Forces and potentials from energy bounds for ¹Σ⁺ and ³Σ⁺ in He₂H₂⁴⁺ (line, R = 2.5 bohr)

Two electrons move in the continuum around fixed nuclei: He(1), He(2), H(1) and H(2) lie on a line in that order, with spacing R, where R = 2.5. In atomic units Ĥ = h₁ + h₂ + 1/r₁₂, with h = −∇²/2 − 2/r_He(1) − 2/r_He(2) − 1/r_H(1) − 1/r_H(2). Energies omit the nuclear repulsion, 1/2.5 + 2/2.5 + 4/2.5 + 2·2/5 + 2/7.5 ≈ 3.867. The point group is C∞v, of whose rotations about the z axis only multiples of 45° are used to sort the states. In each of the sectors ¹Σ⁺ (totally symmetric) and ³Σ⁺, the levels are E₀ ≤ E₁ ≤ …, with each multiplet counted once. What does an enclosure of E₀ prove about the exact state?

Bounds are rounded outwards (lower ones and ρ down, upper ones up), and the factor 2λ + 2c − s is rounded up. Relative widths come from the printed numbers.

Certified lower bounds on the levels of h include −3.426 (1σ), −3.118 (2σ) and −2.073 (3σ). Their sums bound the levels of Ĥ, as the repulsion is positive. Bazley's projection, 1/r₁₂ ≥ (Q r₁₂ Q)⁻¹ with Q spanned by the pairs of 31 orbitals, restores part of it:

sector | some low configurations without repulsion | Bazley's E₀ ≥ | Bazley's E₁ ≥
¹Σ⁺ | (1σ)² −6.852, 1σ 2σ −6.544, (2σ)² −6.236 | −6.193 | −5.739
³Σ⁺ | 1σ 2σ −6.544, 1σ 3σ −5.499, 2σ 3σ −5.191 | −6.143 | −5.139

A normalized ψ of K correlated Gaussians has λ = ⟨Ĥ⟩ and r = (Ĥ − λ)ψ. Even with half its kinetic energy, h is certified to stay above −6.7. So with T the electrons' kinetic energy and any s > 0, Ĥ + c ≥ (T + s)/2 for c = 13.4 + s/2. Given ρ ≤ E₁ and μ ≥ ⟨r|(Ĥ + c)⁻¹|r⟩, the weighted Temple inequality bounds λ − E₀ by ε = μ(ρ + c)/(ρ − λ). Where Bazley's bound on E₀ is closer, ε is the distance to that. The part χ of ψ orthogonal to the exact state lies above ρ and has ⟨χ|Ĥ − E₀|χ⟩ ≤ ε, so ‖χ‖² ≤ b = ε/(ρ − λ) and ⟨χ|T|χ⟩ ≤ τ = 2ε + (2λ + 2c − s)b. By hydrogen's inequality ⟨χ|1/r|χ⟩ ≤ ‖χ‖‖∇χ‖, its 1/r₁₂ is at most √(bτ), and its Σ1/r over both electrons twice that. For an operator A ≥ 0, √⟨A⟩ obeys the triangle inequality, so the exact mean lies between the two values (√⟨ψ|A|ψ⟩ ± √⟨χ|A|χ⟩)², once the larger is divided by 1 − b. Each step is rounded outwards, with μ covering the rounding of λ, and each ± has one more unit in its last digit for the rounding of the root before it.

¹Σ⁺ has ρ = −5.739, s = 2 and c = 14.4. Some smaller bases give:

K | λ | μ | ε | b | τ | √(T in ψ) ± √τ | exact T
32 | −6.1738 | 0.00268 | 0.0192 | 0.0442 | 0.678 | 1.940 ± 0.825 | [1.2, 8.0]
64 | −6.17488 | 0.000351 | 0.00698 | 0.0161 | 0.247 | 1.939 ± 0.498 | [2.0, 6.1]
128 | −6.175011 | 3.12×10⁻⁵ | 0.000620 | 0.00143 | 0.0220 | 1.939 ± 0.150 | [3.2, 4.4]

At K = 256 (55 s), λ = −6.1750219 and μ = 2.73×10⁻⁶. Rounding up, ε = 0.0000543, b = 0.0000543/0.4360219 = 0.000125, τ = 2·0.0000543 + 14.45·0.000125 = 0.00192 and √(bτ) = 0.000490.

A | mean in ψ | its root ± √(bound in χ) | exact mean | relative width
T | 3.76102 | 1.9393 ± 0.0440 | [3.59, 3.94] | 9.3%
1/r₁₂ | 0.44980 | 0.6707 ± 0.0223 | [0.420, 0.481] | 14%
Σ1/r_He(1) | 2.28512 | 1.5117 ± 0.0315 | [2.19, 2.39] | 8.8%
Σ1/r_He(2) | 2.43136 | 1.5593 ± 0.0315 | [2.33, 2.54] | 8.6%
Σ1/r_H(1) | 0.61487 | 0.7841 ± 0.0315 | [0.566, 0.666] | 16%
Σ1/r_H(2) | 0.33800 | 0.5814 ± 0.0315 | [0.302, 0.376] | 22%

³Σ⁺ has ρ = −5.139, s = 5 and c = 15.9. Some smaller bases give:

K | λ | μ | ε | b | τ | √(T in ψ) ± √τ | exact T
32 | −6.1310 | 0.000984 | 0.0107 | 0.0108 | 0.179 | 2.011 ± 0.425 | [2.5, 6.0]
64 | −6.13146 | 0.000117 | 0.00127 | 0.00128 | 0.0212 | 2.011 ± 0.147 | [3.4, 4.7]
128 | −6.131511 | 9.89×10⁻⁶ | 0.000108 | 0.000109 | 0.00181 | 2.0108 ± 0.0427 | [3.87, 4.22]

At K = 256 (37 s), λ = −6.1315146 and μ = 1.17×10⁻⁶. Rounding up, ε = 0.0000127, b = 0.0000127/0.9925146 = 1.28×10⁻⁵, τ = 2·0.0000127 + 14.54·1.28×10⁻⁵ = 0.000212 and √(bτ) = 5.21×10⁻⁵.

A | mean in ψ | its root ± √(bound in χ) | exact mean | relative width
T | 4.04341 | 2.0108 ± 0.0147 | [3.98, 4.11] | 3.2%
1/r₁₂ | 0.400453 | 0.63281 ± 0.00723 | [0.391, 0.410] | 4.7%
Σ1/r_He(1) | 2.40120 | 1.5496 ± 0.0104 | [2.369, 2.434] | 2.7%
Σ1/r_He(2) | 2.41304 | 1.5534 ± 0.0104 | [2.380, 2.446] | 2.7%
Σ1/r_H(1) | 0.61089 | 0.7816 ± 0.0104 | [0.594, 0.628] | 5.6%
Σ1/r_H(2) | 0.33600 | 0.5797 ± 0.0104 | [0.324, 0.349] | 7.4%

The total energy E is E₀ ∈ [λ − ε, λ] plus the centres' own [3.8666, 3.8667]. The virial theorem gives the force on a uniform stretch, −R dE/dR = E + ⟨T⟩:

state | E | E + ⟨T⟩ | dE/dR | the frame tends to
¹Σ⁺ | [−2.3085, −2.3083] | [1.2815, 1.6317] | [−0.66, −0.51] | expand
³Σ⁺ | [−2.2650, −2.2648] | [1.7150, 1.8452] | [−0.739, −0.686] | expand

The exact means are ordered (with overlapping ones in braces) as follows.
T: ¹Σ⁺ < ³Σ⁺
1/r₁₂: ³Σ⁺ < ¹Σ⁺
Σ1/r_He(1): {¹Σ⁺, ³Σ⁺}
Σ1/r_He(2): {¹Σ⁺, ³Σ⁺}
Σ1/r_H(1): {¹Σ⁺, ³Σ⁺}
Σ1/r_H(2): {¹Σ⁺, ³Σ⁺}